An electron in a hexagonal nanocrystal with 13 facets

In nm, the crystal is cut out by z ≥ −2, x ≤ 3 and x + 2z ≤ 5, with their images under rotations by 60° about z. Bound the lowest eigenvalue λ of the continuum −∇² with hard walls, and the confinement energy 38.1λ/m meV for an effective mass of m = 0.25 electron masses.

Bounds are rounded outwards (lower ones down, upper ones up). Gaps, percentages and energies in meV come from the printed bounds.

facet | copies | corners | area | distance from (0, 0, 0) | copies×area/distance
z = −2 | 1 | (−3, −√3, −2), (0, −2√3, −2), (3, −√3, −2), (3, √3, −2), (0, 2√3, −2), (−3, √3, −2) | 18√3 | 2 | 9√3
x = 3 | 6 | (3, −√3, −2), (3, √3, −2), (3, √3, 1), (3, −√3, 1) | 6√3 | 3 | 12√3
x + 2z = 5 | 6 | (3, −√3, 1), (3, √3, 1), (0, 0, 5/2) | 3√15/2 | √5 | 9√3

The volume is 12√3 + 36√3 + 15√3 = 63√3, and a ball of that volume has a lower level (Faber–Krahn), so λ ≥ 1.123. A trial state that is constant on scaled copies of the surface gives λ ≤ π²Σ(area/distance)/(3×volume) ≈ π²×51.962/(3×109.12), at most 1.567.

The section at height z has the area S = 18√3 for −2 ≤ z ≤ 1 and 50√3 − 40√3 z + 8√3 z² for 1 ≤ z ≤ 5/2. By Faber–Krahn in the plane it costs at least V = (2.4048255…)²π/S, so the lowest level of −f″ + Vf is a lower bound. With each slab's least V, integrate −f″ + Vf = 1.15f downwards from f(5/2) = 0:

down to z | largest S | V ≥ | −f′/f
2.25 | 0.8660 | 20.9 | 5.52
2 | 3.464 | 5.24 | 2.84
1.75 | 7.794 | 2.33 | 1.85
1.5 | 13.86 | 1.31 | 1.29
1.25 | 21.65 | 0.839 | 0.917
1 | 31.18 | 0.582 | 0.627
0.75 | 31.18 | 0.582 | 0.417
0.5 | 31.18 | 0.582 | 0.248
0.25 | 31.18 | 0.582 | 0.098
0 | 31.18 | 0.582 | −0.045
−0.25 | 31.18 | 0.582 | −0.191
−0.5 | 31.18 | 0.582 | −0.351
−0.75 | 31.18 | 0.582 | −0.543
−1 | 31.18 | 0.582 | −0.797
−1.25 | 31.18 | 0.582 | −1.18
−1.5 | 31.18 | 0.582 | −1.88
−1.75 | 31.18 | 0.582 | −3.87
−2 | 31.18 | 0.582 | −187

With no node, λ ≥ 1.15. Among states even under x → −x and y → −y, Liu's Crouzeix–Raviart bound (10932 faces) puts the first two levels above 1.19 and 2.66. Given the second, Lehmann–Goerisch turns each Ritz upper bound into a lower one, here with polynomials on 51 tetrahedra:

degree | functions | lower | upper | gap/upper | time
2 | 62 | 1.262 | 1.336 | 5.5% | 20 ms
3 | 216 | 1.2957 | 1.2984 | 0.21% | 40 ms
4 | 520 | 1.29680 | 1.29729 | 0.038% | 80 ms
6 | 1782 | 1.297034 | 1.297115 | 0.0062% | 0.4 s

With 1.297034 ≤ λ ≤ 1.297115, the energy is 197.667 to 197.681 meV, of which Faber–Krahn proves 87% and the slices 89%. The lowest level that is odd under x → −x lies in [2.2824, 2.2842], by the same method, so it is 150.15 to 150.45 meV higher.